At which order in the interaction does each density-matrix bound fail? Thionyl fluoride (SOF₂), (6e, 6o)

The model geometry is Cs, with these bond lengths in Å: each S–F 1.62; S–O 1.44. Angles: F1–S–F2 93°, F1–S–O 107°. H is the Coulomb Hamiltonian of 6 electrons in the 6 active orbitals of a ¹A′ CASSCF/cc-pVDZ solution, with 18 inner orbitals (12 a′, 6 a″) kept full. The orbitals listed are the canonical Hartree–Fock orbitals of this H. This finite model is defined by its integrals in double precision, and its lower bounds say nothing about the continuum.

Orbitals (Cs labels; main atomic weights; outer means beyond the valence shells):
1 (a′): σ(S–F, S–O); F 2p 38%, S 3p 35%
2 (a″): σ(S–F); F 2p 78%, S 3p 13%
3 (a′): σ(S–O); O 2p 51%, F 2p 31%
4 (a′): σ*(S–F, S–O); S 3p 37%, F 2p 21%, S 3s 17%
5 (a″): mixed; S 3p 45%, F 2p 16%, non-valence 28%
6 (a′): partly outer

The determinant Φ with occupations |222000⟩ lies at −671.1931 hartree. E is H's lowest singlet eigenvalue, in millihartree (mEh) from there, and −E will be called the correlation energy. Now let F be Φ's Fock operator and H(λ) = F + λ(H − F), with integrals again in double precision. E(λ) is its lowest singlet eigenvalue minus ⟨Φ|H(λ)|Φ⟩. How do the lower bounds on E(λ)/λ² depend on λ?

Energy bounds are rounded outwards (lower ones down, upper ones up). The gaps and percentages that follow come from the printed numbers, and are rounded up where marked ≤.

⟨H⟩ is linear in the one- and two-electron density matrices (the moments), so its minimum under conditions that every state obeys is a lower bound, here certified in interval arithmetic. The minimizing moments are called the optimum. With annihilators a, occupations n = a†a and their total N, ⟨B†B⟩ ≥ 0 for any linear combination B of monomials aa (D), a†a† (Q) or a†a (G). For aaa (T1) or a†aa (T2), the three-electron terms cancel in ⟨B†B + BB†⟩ ≥ 0. The moments are spin-invariant, and obey the sum rules ⟨X(N − 6)⟩ = ⟨XS_z⟩ = 0 for X = 1 or a†a.

The orbital energies are −920, −829, −759, 383, 623, 923 mEh. As λ → 0, E/λ² tends to the MP2 energy. In it, moving electrons i,j → a,b gives −c(x² + y² − xy)/Δ, with the repulsion integrals x = (i,a|j,b) and y = (i,b|j,a), the rise Δ in orbital energies, and c = 1, 2 or 4 orderings of the indices. The largest terms are:
1,2 → 4,5: (1,4|2,5) = −73 and (1,5|2,4) = −65, so −4×(73² + 65² − 73×65)/2755 = −7.0
2,3 → 4,5: (2,4|3,5) = 61 and (2,5|3,4) = 66, so −4×(61² + 66² − 61×66)/2594 = −6.2
1,3 → 4,6: (1,4|3,6) = 69 and (1,6|3,4) = 59, so −4×(69² + 59² − 69×59)/2985 = −5.6
2,2 → 5,5: (2,5|2,5) = 110, so −110²/2904 = −4.2
2,2 → 4,4: (2,4|2,4) = 97, so −97²/2424 = −3.9
3,3 → 4,4: (3,4|3,4) = 91, so −91²/2284 = −3.6
1,1 → 4,4: (1,4|1,4) = 96, so −96²/2606 = −3.5
From unrounded integrals, all terms add up to −45.41 (uncertified).

Bounds on E/λ², from above by the numerically exact full-CI state Ψ, with each gap as a share of that correlation energy. Pauli caps each spin orbital at one electron, and – was not solved.
λ | weight of Φ | upper | D+Pauli | DQ | DG | DQG | DQG+T1 | DQG+T1+T2
1/32 | 0.99998 | −45.8724 | −42048 (91563%) | −95.9 (109%) | −46.388 (1.1%) | −46.291 (0.91%) | −45.9199 (0.10%) | –
1/16 | 0.99993 | −46.3473 | −21145 (45523%) | −96.1 (107%) | −46.869 (1.1%) | −46.769 (0.91%) | −46.3942 (0.10%) | –
1/8 | 0.9997 | −47.3263 | −10695 (22498%) | −96.4 (104%) | −47.861 (1.1%) | −47.753 (0.90%) | −47.3722 (0.097%) | −47.3264 (≤ 0.00022%)
1/4 | 0.9988 | −49.4091 | −5472 (10975%) | −97.2 (97%) | −49.978 (1.2%) | −49.850 (0.89%) | −49.4544 (0.092%) | −49.4093 (≤ 0.00041%)
1/2 | 0.9942 | −54.1487 | −2868 (5197%) | −98.7 (82%) | −54.814 (1.2%) | −54.633 (0.89%) | −54.2002 (0.095%) | −54.1491 (0.00074%)
1 | 0.965 | −66.7045 | −1580 (2269%) | −102.4 (54%) | −67.745 (1.6%) | −67.385 (1.0%) | −66.8159 (0.17%) | −66.7080 (0.0052%)
2 | 0.670 | −113.8017 | −977 (759%) | −259.1 (128%) | −121.21 (6.5%) | −116.70 (2.5%) | −114.462 (0.58%) | −113.8955 (0.082%)
−1/2 | 0.9970 | −39.0451 | −3132 (7921%) | −99.9 (156%) | −39.564 (1.3%) | −39.444 (1.0%) | −39.1078 (0.16%) | −39.0454 (0.00077%)
−1 | 0.991 | −34.2340 | −1738 (4977%) | −116.7 (241%) | −34.787 (1.6%) | −34.627 (1.1%) | −34.3124 (0.23%) | −34.2348 (0.0023%)
seconds at λ = 1 | – | – | 0.04 | 0.06 | 0.09 | 0.1 | 0.2 | 0.8

If a gap in E goes as λᵖ, then doubling λ multiplies the gap in E/λ² by 2ᵖ⁻².
conditions | λ | p
D+Pauli | 1/32 to 1/16 | 2 + log₂(21098.6527/42002.1276) = 1.0
DQ | 1/32 to 1/16 | 2 + log₂(49.7527/50.0276) = 2.0
DG | 1/32 to 1/16 | 2 + log₂(0.5217/0.5156) = 2.0
DQG | 1/32 to 1/16 | 2 + log₂(0.4217/0.4186) = 2.0
DQG+T1 | 1/32 to 1/16 | 2 + log₂(0.0469/0.0475) = 2.0
To judge by these couplings: D+Pauli fails already at first order; DQ, DG, DQG and DQG+T1 get the second-order (MP2) term wrong; DQG+T1+T2 is too tight to measure.

An eigenvalue is the least value of a condition's mean square over B with coefficients of norm 1. These are uncertified, like the moments below (– if above −10⁻⁵).
λ | 1/8 | 1/4 | 1/2 | 1 | 2 | −1/2 | −1
G at the DQ optimum | −0.0013 | −0.0052 | −0.021 | −0.092 | −1.1 | −0.023 | −0.094
T1 at the DQG optimum | – | −0.00004 | −0.00017 | −0.00092 | −0.027 | −0.00021 | −0.00070
T2 at the DQG optimum | −0.00001 | −0.00006 | −0.00026 | −0.0014 | −0.045 | −0.00049 | −0.0017

At λ = 1/4, the DQ optimum violates G, for example on orbitals 4 [σ*(S–F, S–O)] and 5 [mixed]. Take B₁ = a†₅↑a₄↓ and B₂ = a†₄↑a₅↓.
rounded mean of | Ψ | DQ
B₁†B₁ = n₄↓(1−n₅↑) = n₄↓ − n₄↓n₅↑ | 0.0004 | −0.0001
B₂†B₂ = (1−n₄↑)n₅↓ = n₅↓ − n₄↑n₅↓ | 0.0002 | −0.0001
B₁†B₂ = a†₄↓a₅↑a†₄↑a₅↓ = −a†₄↑a†₄↓a₅↓a₅↑ | −0.0002 | −0.0006
The last column's −0.0001 for B₁ is already impossible, and the cross term makes it worse. For B = B₁ + B₂, ⟨B†B⟩ = −0.0001 − 0.0001 − 2×0.0006 = −0.0014, against 0.0002 in Ψ.

At λ = 1/4, the DQG optimum violates T1, for example on orbitals 2 [σ(S–F)], 4 [σ*(S–F, S–O)], 5 [mixed] and 6 [partly outer]. Take B₁ = a₆↑a₅↑a₂↓ and B₂ = a₅↑a₄↑a₂↓ (braces are anticommutators).
rounded mean of | Ψ | DQG
{B₁†, B₁} = n₂↓n₅↑n₆↑ + (1−n₂↓)(1−n₅↑)(1−n₆↑) = 1 − n₂↓ − n₅↑ − n₆↑ + n₂↓n₅↑ + n₂↓n₆↑ + n₅↑n₆↑ | 0.000236 | 0.000215
{B₂†, B₂} = n₂↓n₄↑n₅↑ + (1−n₂↓)(1−n₄↑)(1−n₅↑) | 0.000035 | 0.000007
{B₁†, B₂} = −[n₂↓n₅↑ − (1−n₂↓)(1−n₅↑)]a†₆↑a₄↑ = (1 − n₂↓ − n₅↑)a†₆↑a₄↑ | −0.000088 | −0.000064
In the last column the cross term's size exceeds the Cauchy–Schwarz limit √(0.000215×0.000007) = 0.000039. For B = B₁ + 3B₂, ⟨B†B + BB†⟩ = 0.000215 + 9×0.000007 − 6×0.000064 = −0.000106, against 0.000023 in Ψ.

At λ = 2, the DQ optimum violates G, for example on orbitals 1 [σ(S–F, S–O)], 2 [σ(S–F)], 5 [mixed] and 6 [partly outer]. Take B₁ = a†₂↑a₁↑ and B₂ = a†₅↓a₆↓.
rounded mean of | Ψ | DQ
B₁†B₁ = n₁↑(1−n₂↑) = n₁↑ − n₁↑n₂↑ | 0.124 | 0.083
B₂†B₂ = (1−n₅↓)n₆↓ = n₆↓ − n₅↓n₆↓ | 0.057 | 0.052
B₁†B₂ = a†₁↑a₂↑a†₅↓a₆↓ = a†₁↑a†₅↓a₆↓a₂↑ | −0.021 | −0.274
In the last column the cross term's size exceeds the Cauchy–Schwarz limit √(0.083×0.052) = 0.066. For B = B₁ + B₂, ⟨B†B⟩ = 0.083 + 0.052 − 2×0.274 = −0.413, against 0.139 in Ψ.

At λ = 2, the DQG optimum violates T1, for example on orbitals 1 [σ(S–F, S–O)], 2 [σ(S–F)], 3 [σ(S–O)], 4 [σ*(S–F, S–O)] and 5 [mixed]. Take B₁ = a₄↑a₃↑a₁↑ and B₂ = a₅↑a₃↑a₂↑.
rounded mean of | Ψ | DQG
{B₁†, B₁} = n₁↑n₃↑n₄↑ + (1−n₁↑)(1−n₃↑)(1−n₄↑) = 1 − n₁↑ − n₃↑ − n₄↑ + n₁↑n₃↑ + n₁↑n₄↑ + n₃↑n₄↑ | 0.053 | 0.059
{B₂†, B₂} = n₂↑n₃↑n₅↑ + (1−n₂↑)(1−n₃↑)(1−n₅↑) | 0.021 | 0.006
{B₁†, B₂} = [n₃↑ + (1−n₃↑)]a†₁↑a†₄↑a₅↑a₂↑ = a†₁↑a†₄↑a₅↑a₂↑ | 0.032 | 0.030
In the last column the cross term's size exceeds the Cauchy–Schwarz limit √(0.059×0.006) = 0.019. For B = B₁ − 2B₂, ⟨B†B + BB†⟩ = 0.059 + 4×0.006 − 4×0.030 = −0.037, against 0.009 in Ψ.

At λ = −1, the DG optimum violates Q, for example on orbitals 1 [σ(S–F, S–O)], 3 [σ(S–O)], 4 [σ*(S–F, S–O)] and 6 [partly outer]. Take B₁ = a†₄↑a†₆↓, B₂ = a†₄↓a†₆↑, B₃ = a†₁↑a†₃↓ and B₄ = a†₁↓a†₃↑.
rounded mean of | Ψ | DG
B₁†B₁ = (1−n₄↑)(1−n₆↓) = 1 − n₄↑ − n₆↓ + n₄↑n₆↓ | 0.99431 | 0.99449
B₂†B₂ = (1−n₄↓)(1−n₆↑) = 1 − n₄↓ − n₆↑ + n₄↓n₆↑ | 0.99431 | 0.99449
B₃†B₃ = (1−n₁↑)(1−n₃↓) = 1 − n₁↑ − n₃↓ + n₁↑n₃↓ | 0.00065 | 0.00055
B₄†B₄ = (1−n₁↓)(1−n₃↑) = 1 − n₁↓ − n₃↑ + n₁↓n₃↑ | 0.00065 | 0.00055
B₁†B₂ = a₆↓a₄↑a†₄↓a†₆↑ = a†₄↓a†₆↑a₆↓a₄↑ | −0.00068 | −0.00083
B₁†B₃ = a₆↓a₄↑a†₁↑a†₃↓ = a†₁↑a†₃↓a₆↓a₄↑ | 0.01699 | 0.01958
B₁†B₄ = a₆↓a₄↑a†₁↓a†₃↑ = a†₁↓a†₃↑a₆↓a₄↑ | −0.01406 | −0.01463
B₂†B₃ = a₆↑a₄↓a†₁↑a†₃↓ = a†₁↑a†₃↓a₆↑a₄↓ | −0.01406 | −0.01463
B₂†B₄ = a₆↑a₄↓a†₁↓a†₃↑ = a†₁↓a†₃↑a₆↑a₄↓ | 0.01699 | 0.01958
B₃†B₄ = a₃↓a₁↑a†₁↓a†₃↑ = a†₁↓a†₃↑a₃↓a₁↑ | −0.00064 | −0.00026
For B = B₁ − B₂ − 22B₃ + 22B₄, the last column gives ⟨B†B⟩ = 0.99449 + 0.99449 + 484×0.00055 + 484×0.00055 + 2×0.00083 − 44×0.01958 − 44×0.01463 − 44×0.01463 − 44×0.01958 + 968×0.00026 = −0.23576, against 0.50630 in Ψ.

The DQ gap is 34 times the DG gap with repulsion (λ = 1), and 149 times it with attraction (λ = −1).